Weighted cluster bounds for the Hubbard model on the honeycomb lattice at n = 1

Spin-½ electrons move on an infinite two-dimensional lattice with sites A and B in each cell. Each cell's bonds, with the far end's cell offset in brackets, are A–B, B–A(1,0), B–A(0,1). Each site has three bonds.

  H = −Σ_bonds t T_ij + Σ_sites (U/2) q_i²,

with T_ij = Σ_σ (c†_iσ c_jσ + h.c.) and q_i = n_i − 1. Here t = 1 and U = 1. There is n = 1 electron per site, and e is the ground-state energy per site. How well do clusters of 2 to 8 sites, and stars, bound e from below?

Bounds are rounded outwards (lower ones down, upper ones up), and levels are rounded down unless marked “about”; a tiny safety margin can shift even round values. Unless stated otherwise, gaps and percentages come from the printed numbers.

Single bonds. Sharing each site's terms equally among its bonds writes H as a sum of two-site operators h.
  3 per cell: h = −T_12 + (1/6)(q_1² + q_2²). Its covalent and even ionic singlets form [[0, −2], [−2, 1/3]]. With N = 0 to 4 electrons the lowest levels are 1/3, −5/6, 1/6 − (1/6)√145 ≥ −1.8403, −5/6 and 1/3.
The minima add, so e ≥ 3 × (−1.8403)/2 ≥ −2.7605.

Stars. Give each site its own terms and half of each of its bonds. Its neighbours then enter through a single orbital 2, with hopping ½√(Σt²).
  Σt² = 3 × 1², so h = −√0.75 T_12 + 0.5 q_1², with lowest levels 0.5, 0.25 − 0.25√13 ≥ −0.6514, −1.5, 0.25 − 0.25√13 ≥ −0.6514 and 0.5 for N = 0 to 4.
So e ≥ 2 × (−1.5000)/2 = −1.5000.

Upper bounds come from trial states. Uncorrelated sites, filled at random so as to minimize just the on-site terms, have energy 0. A Hartree–Fock state with no appreciable local spins and about equal densities on all sites gives e ≤ −1.3244. Separate strips holding 11/12 of the bonds, in matrix-product states of bond dimension 50, give e ≤ −1.1022. A gap is the distance from a lower bound to −1.3244, relative to the energy 1.3244 gained over the uncorrelated sites.

Anderson's clusters. Averaging a ground state over the lattice's symmetries keeps its energy and gives equivalent terms equal means. All sites are equivalent. So if a cluster operator h has the same total coefficient, for each type of term, as one cell of H, then 2e = ⟨h⟩, which is at least the lowest level λ of h over all sectors of particle number and Sᶻ. Particle–hole symmetry makes a chemical potential unnecessary. A cluster's means refer to the lowest state of h, or to a mixture if there are several. The table gives the lower bound on e when each total is shared equally, and when the shares are optimized. Sites are named by position, so B10 is site B of cell (1,0).
row | sites | shape | bonds | largest sector | equal weights | optimized | gap | seconds
(a) | A00 B00 A01 | path | 2 | 9 | −1.9218 | −1.8861 | 42% | <0.1
(b) | A00 B00 A01 A10 | star | 3 | 36 | −1.5716 | −1.5001 | 13% | <0.1
(c) | A01 B01 A10 B10 A11 | path | 4 | 100 | −1.8268 | −1.7625 | 33% | 0.1
(d) | A00 B00 A01 B01 A10 | tree | 4 | 100 | −1.7470 | −1.5001 | 13% | 0.2
(e) | B00 A01 B01 A10 B10 A11 | 6-ring | 6 | 400 | −1.7613 | −1.7613 | 33% | <0.1
(f) | A01 B01 A02 B10 A11 B11 | tree | 5 | 400 | −1.6040 | −1.4971 | 13% | 0.2
(g) | A00 B00 A01 B01 A10 B10 A11 | 6-ring, one dangling site | 7 | 1225 | −1.6441 | −1.5001 | 13% | 2
(h) | A01 B01 A02 B02 B10 A11 B11 | tree | 6 | 1225 | −1.6967 | −1.4971 | 13% | 2
(i) | A01 B01 A02 B02 B10 A11 B11 A12 | 6-ring, two dangling sites | 8 | 4900 | −1.6313 | −1.4967 | 13% | 8
(j) | A01 B01 A02 A10 B10 A11 B11 A20 | tree | 7 | 4900 | −1.5988 | −1.4634 | 10% | 4
With equal weights (c), (d), (e), (f), (g), (h), (i) and (j) each lose to some smaller cluster. Optimized, (b) with 4 sites beats every equal-weight row. At equal size, optimized (f) beats (e), (h) beats (g) and (j) beats (i) despite having fewer bonds.

Number the sites as listed, from 1. Row (a) has bonds 12 23. Its optimized weights round to
  h = −3(T_12 + T_23)/2 + q_2².
With 0, 1, 2, … electrons the lowest levels are about 1.00, −1.68, −3.772, −3.772, −3.772, −1.68, 1.00. The proved minimum gives e ≥ −3.7721/2 ≥ −1.8861.

Row (b) has bonds 12 23 24. Its optimized weights round to
  h = −3(T_12 + T_23 + T_24)/3 + q_2².
The levels are about 1.00, −1.30, −3.000, −3.000, −3.000, −3.000, −3.000, −1.30, 1.00. The proved minimum gives e ≥ −3.0001/2 ≥ −1.5001.

Row (f) has bonds 12 23 25 45 56. Its optimized weights round to
  h = −2(T_12 + T_23 + T_45 + T_56)/4 − T_25 + (q_2² + q_5²)/2.
The levels are about 1.00, −0.78, −2.25, −2.63, −2.994, −2.994, −2.994, −2.994, −2.994, −2.63, −2.25, −0.78, 1.00. The proved minimum gives e ≥ −2.9942/2 = −1.4971.

Row (j) has bonds 12 23 26 45 56 58 67. In its certificate, h is the sum over rows of the coefficient times the average of the operators.
operators | equal share | mean at equal shares (uncertified) | optimized coefficient, rounded
T_ij, total −3:
  T_12, T_23, T_45, T_58 | 4/7 | 1.31 | −1.76
  T_26, T_56 | 2/7 | 0.71 | −1.22
  T_67 | 1/7 | 1.71 | −0.02
q_i², total 1:
  q_1², q_3², q_4², q_8² | 1/2 | 0.32 | 0
  q_2², q_5² | 1/4 | 0.47 | 0.81
  q_6² | 1/8 | 0.46 | 0.21
  q_7² | 1/8 | 0.43 | −0.02
The levels are about 1.00, −0.35, −1.56, −2.29, −2.901, −2.929, −2.929, −2.929, −2.929, −2.929, −2.929, −2.929, −2.901, −2.29, −1.56, −0.35, 1.00. The proved minimum gives e ≥ −2.9286/2 = −1.4643. A separate certificate, not shown, has less rounded coefficients, and its own minimum over all particle numbers gives −1.4634. Equal weights let ⟨T_67⟩ exceed ⟨T_26⟩ by 1.00, and the optimum brings both to about 1.12.

Reweighting (j) gains 0.1354, or 49% of its gap at equal weights. By the unrounded bounds of separate runs, reweighting only T_ij gives 68% of that gain and only q_i² gives 21%.

The gap 0.1390 of (j) splits among the terms of H by the difference of their uncertified means:
term | coefficient per site | mean in the bound | in the best trial state | part of the gap
T_ij | −1.5 | 1.121 | 1.050 | 0.107
q_i² | 0.5 | 0.437 | 0.500 | 0.032

Result: −1.4634 ≤ e ≤ −1.3244, a gap of 10%. The lower bound comes from the separate certificate for row (j).